Weighted cluster bounds for the Hubbard model on the honeycomb lattice at n = 3/8

Spin-½ electrons move on an infinite two-dimensional lattice with sites A and B in each cell. Each cell's bonds, with the far end's cell offset in brackets, are A–B, B–A(1,0), B–A(0,1). Each site has three bonds.

  H = −Σ_bonds t T_ij + Σ_sites U d_i,

with T_ij = Σ_σ (c†_iσ c_jσ + h.c.), n_i = n_i↑ + n_i↓ and d_i = n_i↑ n_i↓. Here t = 1 and U = 16. There are n = 3/8 electrons per site, or 3/4 per cell, and e is the ground-state energy per site. How well do clusters of 2 to 8 sites, and stars, bound e from below?

Bounds are rounded outwards (lower ones down, upper ones up), and levels are rounded down unless marked “about”. Unless stated otherwise, gaps and percentages come from the printed numbers.

Single bonds. Sharing each site's terms equally among its bonds writes H as a sum of two-site operators h.
  3 per cell: h = −T_12 + (16/3)(d_1 + d_2). Its covalent and even ionic singlets form [[0, −2], [−2, 16/3]]. With N = 0 to 4 electrons the lowest levels are 0, −1, −2/3, 13/3 and 32/3.
A bond holds N = 3/4 on average, and the cheapest mixture has N = 0 and 1, with weights 1/4 and 3/4, so e ≥ 3/2 × [1/4 × (0) + 3/4 × (−1)] = −1.1250.

Stars. Give each site its own terms, with μ = −0.8, and half of each of its bonds. Its neighbours then enter through a single orbital 2, with hopping ½√(Σt²).
  Σt² = 3 × 1², so h = −√0.75 T_12 + 16 d_1 + 0.8 n_1, with lowest levels 0, 0.4 − 0.1√91 ≥ −0.5540, −0.9170, 0.7554 and 17.6 for N = 0 to 4.
So e ≥ [2 × (−0.9170) − 0.8 × 0.75]/2 = −1.2170.

Upper bounds come from trial states. Uncorrelated sites, filled at random so as to minimize just the on-site terms, have energy 0. A Hartree–Fock state (local spins up to 0.19, a net spin of 0.19 per site) gives e ≤ −0.6975. Separate strips holding 11/12 of the bonds, in matrix-product states of bond dimension 120, give e ≤ −0.7017. A gap is the distance from a lower bound to −0.7017, relative to the energy 0.7017 gained over the uncorrelated sites.

Anderson's clusters. Averaging a ground state over the lattice's symmetries keeps its energy and gives equivalent terms equal means. All sites are equivalent. So if a cluster operator h has the same total coefficient, for each type of term, as one cell of H − μ Σ n_i, then 2e − 0.75μ = ⟨h⟩, which is at least the lowest level λ of h over all sectors of particle number and Sᶻ. Each bound has its own best μ, and a cluster's means refer to a mixture of the lowest states of h with the right density. The table gives the lower bound on e when each total is shared equally, and when the shares are optimized. Sites are named by position, so B10 is site B of cell (1,0).
row | sites | shape | bonds | largest sector | equal weights | optimized | gap | seconds
(a) | A00 B00 A01 | path | 2 | 9 | −1.0960 | −1.0504 | 50% | <0.1
(b) | A00 B00 A01 A10 | star | 3 | 36 | −1.0382 | −0.9619 | 37% | <0.1
(c) | A01 B01 A10 B10 A11 | path | 4 | 100 | −1.0243 | −0.9756 | 39% | 0.1
(d) | A00 B00 A01 B01 A10 | tree | 4 | 100 | −1.0375 | −0.9565 | 36% | 0.1
(e) | B00 A01 B01 A10 B10 A11 | 6-ring | 6 | 400 | −0.9195 | −0.9195 | 31% | 0.2
(f) | A01 B01 A02 B10 A11 B11 | tree | 5 | 400 | −1.0066 | −0.9160 | 31% | 0.3
(g) | A00 B00 A01 B01 A10 B10 A11 | 6-ring, one dangling site | 7 | 1225 | −0.9073 | −0.8881 | 27% | 1
(h) | A01 B01 A02 B02 B10 A11 B11 | tree | 6 | 1225 | −0.9820 | −0.8978 | 28% | 1
(i) | A01 B01 A02 B02 B10 A11 B11 A12 | 6-ring, two dangling sites | 8 | 4900 | −0.9029 | −0.8589 | 22% | 9
(j) | A01 B01 A02 A10 B10 A11 B11 A20 | tree | 7 | 4900 | −0.9878 | −0.8831 | 26% | 5
With equal weights (h) and (j) each lose to some smaller cluster. Optimized, (g) with 7 sites beats every equal-weight row. At equal size, optimized (f) beats (e) despite having fewer bonds.

Number the sites as listed, from 1. Row (a) has bonds 12 23. Its optimized weights, at μ = −1.16, round to
  h = −3(T_12 + T_23)/2 + 16.24(d_1 + d_3)/2 + 15.76 d_2 + 0.73(n_1 + n_3)/2 + 1.59 n_2.
With 0, 1, 2, … electrons the lowest levels are about 0.00, −1.230, −1.232, 1.07, 9.09, 18.81, 36.64. The proved minimum gives e ≥ [−1.2316 − 1.16 × 0.75]/2 = −1.0508. A separate certificate, not shown, has less rounded coefficients, and its own minimum over all particle numbers gives −1.0504.

Row (d) has bonds 12 23 25 34. Its optimized weights, at μ = −1.82, round to
  h = −1.52(T_12 + T_25)/2 − 1.11 T_23 − 0.37 T_34 + 7.97(d_1 + d_5)/2 + 14.78 d_2 + 7.85 d_3 + 1.4 d_4 + 0.88(n_1 + n_5)/2 + 1.59 n_2 + 0.89 n_3 + 0.28 n_4.
The levels are about 0.00, −0.548, −0.548, −0.21, 0.55, 2.16, 4.41, 8.72, 13.55, 22.66, 39.28. The proved minimum gives e ≥ [−0.5479 − 1.82 × 0.75]/2 ≥ −0.9565.

Row (f) has bonds 12 23 25 45 56. Its optimized weights, at μ = −0.98, round to
  h = −1.95(T_12 + T_23 + T_45 + T_56)/4 − 1.05 T_25 + 9.98(d_1 + d_3 + d_4 + d_6)/4 + 22.02(d_2 + d_5)/2 + 0.19(n_1 + n_3 + n_4 + n_6)/4 + 1.77(n_2 + n_5)/2.
The levels are about 0.00, −0.76, −1.097, −1.097, −1.04, −0.54, 0.85, 3.30, 5.74, 8.60, 11.64, 22.93, 35.92. The proved minimum gives e ≥ [−1.0971 − 0.98 × 0.75]/2 ≥ −0.9161. A separate certificate with less rounded coefficients gives −0.9160.

Row (j) has bonds 12 23 26 45 56 58 67. In its certificate, at μ = −1.1, h is the sum over rows of the coefficient times the average of the operators.
operators | equal share | mean at equal shares (uncertified) | optimized coefficient, rounded
T_ij, total −3:
  T_12, T_23, T_45, T_58 | 4/7 | 0.71 | −1.09
  T_26, T_56 | 2/7 | 0.65 | −1.58
  T_67 | 1/7 | 0.75 | −0.33
d_i, total 32:
  d_1, d_3, d_4, d_8 | 1/2 | 0.0006 | 5.48
  d_2, d_5 | 1/4 | 0.01 | 14.38
  d_6 | 1/8 | 0.01 | 10.2
  d_7 | 1/8 | 0.0006 | 1.94
n_i, total 2.2:
  n_1, n_3, n_4, n_8 | 1/2 | 0.27 | 0.18
  n_2, n_5 | 1/4 | 0.54 | 1.14
  n_6 | 1/8 | 0.53 | 0.86
  n_7 | 1/8 | 0.30 | 0.02
The levels are about 0.00, −0.61, −0.88, −0.941, −0.931, −0.88, −0.66, −0.15, 1.02, 2.39, 3.76, 5.37, 7.23, 9.33, 16.80, 24.99, 36.40. The proved minimum gives e ≥ [−0.9413 − 1.1 × 0.75]/2 ≥ −0.8832. A separate certificate with less rounded coefficients gives −0.8831. Equal weights let ⟨n_2⟩ exceed ⟨n_1⟩ by 0.27, and the optimum brings both to about 0.38.

Reweighting (j) gains 0.1047, or 37% of its gap at equal weights. By the unrounded bounds of separate runs, reweighting only n_i gives 56% of that gain, only d_i gives 23% and only T_ij gives 2%. Reweighting all but n_i gives 38%, all but d_i gives 83% and all but T_ij gives 66%.

The gap 0.1814 of (j) splits among the terms of H by the difference of their uncertified means:
term | coefficient per site | mean in the bound | in the best trial state | part of the gap
T_ij | −1.5 | 0.613 | 0.482 | 0.197
d_i | 16 | 0.002 | 0.001 | −0.016

Result: −0.8589 ≤ e ≤ −0.7017, a gap of 22%. The lower bound comes from row (i), by a separate certificate that is not shown.